He⁺ in a spherical cavity with a screening cloud: hypervirial bounds

In atomic units, H = −½∇² − 2/r + 0.75 − 0.0625r² acts in the 3D continuum region r < 2, with ψ = 0 at r = 2. The terms after the first two are the potential of a uniform cloud of charge −1 that fills the ball. Use moments of the density to locate E, the lowest level with ℓ = 1, and its force on the wall at r = R = 2, meaning −∂E/∂R at fixed potential. Levels are counted within that sector.

Bounds, including intermediate ones, are rounded outwards (lower ones down, upper ones up). Gaps come from the printed numbers.

With r = 2x and e = 8E, u = r × (radial function) obeys −u″ + Qu = eu, where Q = 2/x² − 8/x + 6 − 2x². Let ∫u² dx = 1 and w = u′(1)². For g(0) = 0, the commutator with g∂ + ∂g gives ⟨Dg⟩ = g(1)w, where Dg = ½g‴ + 2(e − Q)g′ − Q′g. So
  g = x: w = 2e + 8⟨1/x⟩ − 12 + 8⟨x²⟩
  g = x²: w = 4e⟨x⟩ − 4⟨1/x⟩ + 24 − 24⟨x⟩ + 12⟨x³⟩
  g = x³: w = 6e⟨x²⟩ − 5 + 40⟨x⟩ − 36⟨x²⟩ + 16⟨x⁴⟩
  g = x⁴: w = 8e⟨x³⟩ + 56⟨x²⟩ − 48⟨x³⟩ + 20⟨x⁵⟩
  g = x⁵: w = 10e⟨x⁴⟩ + 14⟨x²⟩ + 72⟨x³⟩ − 60⟨x⁴⟩ + 24⟨x⁶⟩
  g = x⁶: w = 12e⟨x⁵⟩ + 40⟨x³⟩ + 88⟨x⁴⟩ − 72⟨x⁵⟩ + 28⟨x⁷⟩
  g = x⁷: w = 14e⟨x⁶⟩ + 81⟨x⁴⟩ + 104⟨x⁵⟩ − 84⟨x⁶⟩ + 32⟨x⁸⟩
If Dg > 0 inside and g(1) ≤ 0, the two sides have opposite signs, so no level has that e. Dg is linear in e, so checking two energies excludes all between. The windows below are placed knowing the levels, from local-energy bounds.

The terms 0.75 − 0.0625r² are at least 0.5. Removing the wall at r = 2 lowers every level, to the Coulomb level n = 1 + 1 = 2, so E ≥ −2²/(2·2²) + 0.5 = 0. The search therefore starts at e = 0.

g = x − 3x² + 2x³ has g(1) = 0 and
  x·Dg = e(2x − 12x² + 12x³) + 20 − 94x + 152x² − 64x³ − 36x⁴ + 32x⁵.
At e = 0 that is 20 − 94x + 152x² − 64x³ − 36x⁴ + 32x⁵, which stays above 1.7 on 0 < x < 1, coming closest near x = 0.48.
At e = 2 that is 20 − 90x + 128x² − 40x³ − 36x⁴ + 32x⁵, which stays above 0.74 on 0 < x < 1, coming closest near x = 0.50.
This excludes 0 ≤ e ≤ 2.

g = x + 2x² − 13x³ + 12x⁴ − 2x⁶ has g(1) = 0 and
  x·Dg = e(2x + 8x² − 78x³ + 96x⁴ − 24x⁶) + 101x − 568x² + 1148x³ − 632x⁴ − 384x⁵ + 384x⁶ − 56x⁸.
At e = 2 that is 105x − 552x² + 992x³ − 440x⁴ − 384x⁵ + 336x⁶ − 56x⁸, which stays above 0.9x on 0 < x < 1, coming closest near x = 1.
At e = 5 that is 111x − 528x² + 758x³ − 152x⁴ − 384x⁵ + 264x⁶ − 56x⁸, which stays above 1.3x on 0 < x < 1, coming closest near x = 0.50.
This excludes 2 ≤ e ≤ 5.

g = 2x + 4x² − 205x³ + 860x⁴ − 1406x⁵ + 1018x⁶ − 273x⁷ has g(1) = 0 and
  x·Dg = e(4x + 16x² − 1230x³ + 6880x⁴ − 14060x⁵ + 12216x⁶ − 3822x⁷) + 1097x − 8296x² + 35872x³ − 101744x⁴ + 148551x⁵ − 84488x⁶ − 10812x⁷ + 28504x⁸ − 8736x⁹.
At e = 19 that is 1173x − 7992x² + 12502x³ + 28976x⁴ − 118589x⁵ + 147616x⁶ − 83430x⁷ + 28504x⁸ − 8736x⁹, which stays above 3.4x on 0 < x < 1, coming closest near x = 0.65.
At e = 26 that is 1201x − 7880x² + 3892x³ + 77136x⁴ − 217009x⁵ + 233128x⁶ − 110184x⁷ + 28504x⁸ − 8736x⁹, which stays above 1.1x on 0 < x < 1, coming closest near x = 0.74.
This excludes 19 ≤ e ≤ 26.

Local-energy bounds show that the lowest level is the only one between e = 5 and 19, with the next Δ ≈ 35.7 higher. For each degree of g, linear programs extend chains of excluded windows inwards from those two values until the steps become small, each aimed part of the way to the known level and checked exactly. On what is left, any g with g(1) = 1 puts w between the extremes of Dg.
degree | new windows | e ≥ | e ≤ | gap/Δ | w ≥ | w ≤ | seconds
4 | 0 | 5 | 19 | 0.39 | 15 | 47 | 0.06
6 | 3 | 6 | 19 | 0.36 | 19 | 47 | 0.1
8 | 17 | 9.86 | 10.08 | 0.0062 | 26.77 | 27.24 | 0.4
10 | 11 | 9.921 | 9.997 | 0.0021 | 26.89 | 27.06 | 0.4
12 | 21 | 9.9396 | 9.9470 | 2.1e-4 | 26.936 | 26.953 | 0.8
14 | 9 | 9.9403 | 9.9421 | 5.0e-5 | 26.9380 | 26.9419 | 0.6
The best of these give 1.24253 ≤ E ≤ 1.24277, and the force w/(2R³) = w/16 lies between 1.68362 and 1.68387.

The eigenfunction has e ≈ 9.94, ⟨1/x⟩ ≈ 2.054, ⟨x⟩ ≈ 0.5483 and ⟨x²⟩ ≈ 0.3279 (uncertified), so the first relation reads w ≈ 19.88 + 16.43 − 12.00 + 2.62 ≈ 26.9.